3 to 29 fermions held together by a linear potential in two dimensions

N identical fermions move in the two-dimensional continuum at zero total momentum, with H = Σpᵢ²/2m + Σv(rᵢⱼ) over all pairs and v(r) = r. Units are ħ = m = 1. They have two spin states. Bound the bottom E of the spectrum when these hold 2 + 1, 5 + 4, 6 + 6 or 15 + 14 particles.

Bounds are rounded outwards (lower ones down, upper ones up), with each boson energy in the summary rounded up. Gaps come from the printed numbers.

Pairs. At zero total momentum H is the sum over pairs of ap² + v with a = 2/N (Hall–Post), so an even pair is above that operator's lowest even level, and an odd pair above its lowest odd one. Even pairs outnumber odd ones by at most Σ(column − row) over the Young diagram whose columns are the spin populations.
Stars. H is also half the sum, over each choice of a central particle, of the others moving independently around it in ap² + v with a = 1/(N − 1) (Lévy-Leblond). They must fill its levels by Pauli's rule. Let Fₙ be the sum of the lowest n states; labels such as 1p count the levels within a partial wave. A spin state with n particles then contributes [(N − n)Fₙ + nFₙ₋₁]/2.
Upper bounds come from determinants of oscillator orbitals, the lowest being exp(−r²/2s), filled in the order x, y, xx, xy, …. With Q quanta, their internal kinetic energy is (Q + (N − 1))/2s, and their potential energy is a sum of Talmi integrals Iₖ, the means of v in the densities r²ᵏ exp(−r²/2s). As v is concave in r², any tangent α + λr² lies above it, and that solvable problem bounds E from the same side (envelope theory).

N = 2 + 1. At a = 2/3 the even and odd levels are at least 1.517 and 2.509. The diagram gives 0, so on average at least 1.5 of the 3 pairs are odd, and E ≥ 1.5 × 1.517 + 1.5 × 2.509 ≥ 6.039. At a = 1/2 the lowest states are at or above 1.378 (1s) and 2.279 (1p ×2), so E ≥ 0.5 F₂ + 2 F₁ = 0.5 × 3.657 + 2 × 1.378 ≥ 4.584. The determinant has Q = 1 and ⟨H⟩ = 1.5/s + (3/2)I₀ + (3/2)I₁. At s = 0.741, I₀, I₁, … ≈ 1.0789, 1.6183, so ⟨H⟩ ≈ 2.0243 + 4.0458 and E ≤ 6.071. The tangent at r = 1.44 has α ≈ 0.72000 and λ ≈ 0.34722, so E ≤ 3α + 3√(6λ) ≤ 6.491.

N = 5 + 4. At a = 2/9 the even and odd levels are at least 1.052 and 1.739. The diagram gives −12, so at least 24 of the 36 pairs are odd, and E ≥ 12 × 1.052 + 24 × 1.739 ≥ 54.36. At a = 1/8 the lowest states are at or above 0.868 (1s), 1.436 (1p ×2), 1.835 (2s) and 1.908 (1d ×2), so E ≥ 2 F₅ + 5 F₄ + 2 F₃ = 2 × 7.483 + 5 × 5.575 + 2 × 3.740 ≥ 50.32. The determinant has Q = 10 and ⟨H⟩ = 9/s + (567/64)I₀ + (333/16)I₁ − (99/32)I₂ + (117/16)I₃ + (135/64)I₄. At s = 0.406, I₀, I₁, … ≈ 0.7985883, 1.197882, 1.497353, 1.746912, 1.965276, so ⟨H⟩ ≈ 22.1675 + 44.2933 and E ≤ 66.47. The tangent at r = 1.31 has α ≈ 0.6550 and λ ≈ 0.3817, so E ≤ 36α + 18√(18λ) ≤ 70.77.

N = 6 + 6. At a = 1/6 the even and odd levels are at least 0.956 and 1.580. The diagram gives −24, so at least 45 of the 66 pairs are odd, and E ≥ 21 × 0.956 + 45 × 1.580 ≥ 91.1. At a = 1/11 the lowest states are at or above 0.781 (1s), 1.291 (1p ×2), 1.650 (2s) and 1.716 (1d ×2), so E ≥ 6 F₆ + 6 F₅ = 6 × 8.445 + 6 × 6.729 ≥ 91.0. The determinant has Q = 16 and ⟨H⟩ = 13.5/s + 14I₀ + 38I₁ − 10I₂ + 18I₃ + 6I₄. At s = 0.345, I₀, I₁, … ≈ 0.73616, 1.1042, 1.3803, 1.6103, 1.8116, so ⟨H⟩ ≈ 39.13 + 78.32 and E ≤ 117.5. The tangent at r = 1.26 has α ≈ 0.6300 and λ ≈ 0.3968, so E ≤ 66α + 27√(24λ) ≤ 125.0.

N = 15 + 14. At a = 2/29 the even and odd levels are at least 0.712 and 1.177. The diagram gives −182, so at least 294 of the 406 pairs are odd, and E ≥ 112 × 0.712 + 294 × 1.177 ≥ 425.7. At a = 1/28 the lowest states are at or above 0.572 (1s), 0.945 (1p ×2), 1.208 (2s), 1.257 (1d ×2), 1.479 (2p ×2), 1.534 (1f ×2), 1.702 (3s), 1.733 (2d ×2) and 1.787 (1g ×2), so E ≥ 7 F₁₅ + 15 F₁₄ + 7 F₁₃ = 7 × 20.952 + 15 × 19.165 + 7 × 17.378 ≥ 555.7. The determinant has Q = 76 and ⟨H⟩ ≈ 52/s + 1004.5 √s. At s = 0.22, ⟨H⟩ ≈ 236.36 + 471.15 and E ≤ 707.6. The tangent at r = 1.24 has α ≈ 0.6200 and λ ≈ 0.4032, so E ≤ 406α + 104√(58λ) ≤ 754.7.

Summary. The first bound puts every pair in the even level. The gap is between the best lower bound and the upper one, relative to the trial state's kinetic energy.
N | no Pauli rule | parity | stars | upper bound | gap
2 + 1 | 4.551 | 6.039 | 4.584 | 6.071 | 1.6% (parity)
5 + 4 | 37.87 | 54.36 | 50.32 | 66.47 | 55% (parity)
6 + 6 | 63.0 | 91.1 | 91.0 | 117.5 | 67% (parity)
15 + 14 | 289.0 | 425.7 | 555.7 | 707.6 | 64% (stars)
Subtracting the energy of a Gaussian state of as many bosons proves that antisymmetry costs at least 6.039 − 4.570 = 1.469 for N = 3, 54.36 − 38.03 = 16.33 for N = 9, 91.1 − 63.4 = 27.7 for N = 12 and 555.7 − 290.4 = 265.3 for N = 29.